Ground-state phase diagram of the lattice gas on the chain

The infinite chain has a site at every integer x, and R is the distance between two sites. Each site has an occupation n = 0 or 1, and H = Σ V nᵢnⱼ + Σ W nᵢnⱼnₖ − Σ μ nᵢ, counting each pair once, with couplings labelled by symmetry class. W acts on every image of the straight row 0, 1, 2 (1 per site).

class | R² | example | pairs per site
1 | 1 | 0 to 1 | 1
3 | 9 | 0 to 3 | 1

Bound the ground-state energy per site, E₀, for all real V₁, V₃, W and μ.

With spatial averages θ = ⟨n⟩, P = ⟨nᵢnⱼ⟩ and T = ⟨nᵢnⱼnₖ⟩, the energy per site is E = −μθ + V₁P₁ + V₃P₃ + WT. An inequality that holds in every state of a small cluster can be averaged over all the cluster's symmetry images. That makes it a linear constraint on these moments in any configuration, periodic or not. Below, a, b, c, … are the values on a cluster's sites, in order, and brackets give the classes of their pairs.

On the pair a at 0, b at 3 [in class 3], L₁ = ⟨a(1−b)⟩ = θ − P₃ ≥ 0.
On the sites of L₁, L₂ = ⟨(1−a)(1−b)⟩ = 1 − 2θ + P₃ ≥ 0.
On the pair 0, 1 [in class 1], L₃ = ⟨(1−a)(1−b)⟩ = 1 − 2θ + P₁ ≥ 0.
On the straight row a at 0, b at 1, c at 2 [ab, bc in class 1; abc in T], ⟨ab(1−c) + bc(1−a)⟩ = 2P₁ − 2T, so L₄ = P₁ − T ≥ 0.
On the sites of L₄, L₅ = ⟨b(1−a)(1−c)⟩ = θ − 2P₁ + T ≥ 0.
On the straight row a at −1, b at 0, c at 1, d at 2 [bc in class 1; ad in 3; abc, bcd in T], L₆ = ⟨abd(1−c) + ad(1−b) + bc(1−a)(1−d)⟩ = P₁ + P₃ − 2T ≥ 0.
On the sites of L₆, L₇ = ⟨abcd + (1−a)(1−c)(1−d) + c(1−a)(1−b)(1−d)⟩ = 1 − 2θ − P₁ + P₃ + 2T ≥ 0.
On the straight row a at −1, b at 0, c at 1, d at 2, add these lines, whose means follow the arrows:
  −2(b + c) → −4θ
  2(ab + bc + cd) → 6P₁
  −2ad → −2P₃
  −(abc + bcd) → −2T
Over 2⁴ states the least sum is −2, so L₈ = 1 − 2θ + 3P₁ − P₃ − T ≥ 0.

These, with the obvious P₃ ≥ 0 and T ≥ 0, enclose a polytope with 8 vertices. As E is linear, its least value at a vertex bounds E₀ from below.

vertex | k with Lₖ = 0 | θ | P₁ | P₃ | T | E
I | 1, 2, 3, 4, 5, 6, 8 | 1 | 1 | 1 | 1 | V₁ + V₃ + W − μ
II | 1, 4, 5, 6 | 0 | 0 | 0 | 0 | 0
III | 2, 3, 4, 6, 7, 8 | 1/2 | 0 | 0 | 0 | −μ/2
IV | 1, 3, 5, 7, 8 | 2/3 | 1/3 | 2/3 | 0 | (V₁ + 2V₃ − 2μ)/3
V | 1, 4, 8 | 1/3 | 0 | 1/3 | 0 | (V₃ − μ)/3
VI | 2, 3, 5, 7 | 3/4 | 1/2 | 1/2 | 1/4 | (2V₁ + 2V₃ + W − 3μ)/4
VII | 5, 7 | 2/5 | 1/5 | 0 | 0 | (V₁ − 2μ)/5
VIII | 2, 5, 6, 7 | 1/2 | 1/3 | 0 | 1/6 | (2V₁ + W − 3μ)/6

Periodic structures realize these:
I: the full lattice.
II: the empty lattice.
III: particles only where x ≡ 0 mod 2 (2-site cell).
IV: vacancies only where x ≡ 0 mod 3 (3-site cell).
V: particles only where x ≡ 0 mod 3 (3-site cell).
VI: vacancies only where x ≡ 0 mod 4 (4-site cell).
VII: particles only where x ≡ 0, 1 mod 5 (5-site cell).
VIII: particles only where x ≡ 0, 1, 2 mod 6 (6-site cell).

As all 8 are realized, the bound is always exact. A realized vertex is a ground state wherever no adjacent vertex (in brackets) is lower, for example:
VI: 2V₁ + 2V₃ + 3W ≥ μ (I), μ ≥ 2V₁ + 2V₃ + W (III), 2V₃ + μ ≥ 2V₁ + 3W (IV), 3μ ≥ 2V₁ + 6V₃ + W (VIII).
VII: 2μ ≥ V₁ (II), 2V₁ + μ ≤ 0 (III), V₁ + 5V₃ ≥ 2μ (IV), 4V₁ + 5W ≥ 3μ (VIII).
VIII: 4V₁ + 6V₃ + 5W ≥ 3μ (I), 3μ ≥ 2V₁ + W (II), 2V₁ + W ≤ 0 (III), 2V₁ + 6V₃ + W ≥ 3μ (VI), 3μ ≥ 4V₁ + 5W (VII).

The last table starts from the box in which each moment has its own range, and admits the Lₖ by cluster size. It counts the region's vertices and those that a structure realizes. The searches whose results were kept took 0.04 s, with candidate clusters and inequalities already listed.

inequalities | vertices | realized | relative volume
none | 16 | 2 | 146
up to 2 sites | 12 | 3 | 30.5
up to 3 sites | 8 | 4 | 1.48
up to 4 sites | 8 | 8 | 1.00